Delsarte–Yudin bounds for 5 pure states on ℂP² with the Riesz repulsion 1/r⁴

N = 5 pure states of a system with 3 levels act as classical particles. Unit vectors x and y have the distance r = √(1 − |⟨x,y⟩|²). The energy E sums 1/r⁴ over all 10 pairs, and E₀ is its minimum.

Bounds are rounded outwards (lower ones down, upper ones up) after allowing for numerical error, which can move even a round value. Gaps come from the printed bounds.

With t = |⟨x,y⟩|², a pair has f(t) = 1/(1 − t)². The zonal polynomials of ℂP² are P₁ = (3t − 1)/2, P₂ = (10t² − 8t + 1)/3, P₃ = (35t³ − 45t² + 15t − 1)/4, P₄ = (126t⁴ − 224t³ + 126t² − 24t + 1)/5, … By the addition theorem, each structure factor S_k = 1 + (2/5) Σ_pairs P_k(t) is a sum of squares. For h = Σ c_k P_k,
E = 12.5 c₀ − 2.5 h(1) + Σ_pairs (f − h) + 2.5 Σ_(k≥1) c_k S_k,
so E₀ ≥ 12.5 c₀ − 2.5 h(1) if h ≤ f and c₁, c₂, … ≥ 0.

Where should h touch f? The uniform moments are ⟨t^j⟩ = 1/3, 1/6, … If S₁ to S_m vanished, a particle's 4 partners would have Σ t^j = 5⟨t^j⟩ − 1 = 2/3, −1/6, … up to j = m. Rule m, the Gauss or Radau quadrature for these sums, puts w partners at each root t of a polynomial. As f's derivatives are nonnegative, its Hermite interpolant there is an h ≤ f. Each has c_k ≥ 0, and proves E₀ ≥ 2.5 Σ w f. The last column is the rule's own 1 + Σ w P_(m+1)(t), which no real configuration can make negative. All entries are calculated from the unrounded t and w.
m | polynomial | t (w) | f(t) | lower bound | S_(m+1)
1 | 6t − 1 | 1/6 (4) | 1.440 | 14.399 | 0.93
At m = 2, the rule has a root outside (0, 1). Rule 1 has S₃ = 1.4, S₄ = 0.65, S₅ = 1.1, S₆ = 1.1, S₇ = 0.83, and nothing negative up to k = 12, so by duality those degrees add nothing.

The tangent at t = 0.15 is, to 4 decimals,
h = 1.3841 + 3.2567(t − 0.15)
= 0.8956 + 3.2567t
= 1.9811 + 2.1711 P₁.
Here f − h = (t − 0.15)² f⁽²⁾(ξ)/2 ≥ 0, h(1) = 4.1522 and E₀ ≥ 14.38.

The best of 1000 numerical descents has, numerically, 2 kinds of site (3 + 2). Its pairs lie at t = 0 (×1), 0.156 (×3), 0.202 (×6), where f = 1.000, 1.403, 1.570 (at the unrounded t). Its verified energy gives 14.399 ≤ E₀ ≤ 14.626. Relative to the upper bound, the gap is 1.6% at degree 1.

Of the remaining gap of 0.227, Σ (f − h) supplies 82.8% (all shares are uncertified, and from unrounded values). Here the trial's pairs are assigned to the relaxed optimum's nearest shell in t:
r | partners, relaxed | partners, trial | share of gap
0.913 | 4.00 | 4 | 82.8%
The S_k supply 17.2%. Forbidding P_k at degree 1 adds the last column to the relative gap. A 0 means zero within the solvers' tolerance.
k | c_k | relaxed S_k | trial S_k | share of gap | loss
1 | 2.30 | 0 | 0.0067 | 17.2% | 30%

No slack term can exceed the gap, so a ground state has every r ≥ 0.81 (by interval bounds on the last f − h; the trial's least is 0.893) and S₁ ≤ 0.227/(2.5c₁) ≤ 0.040.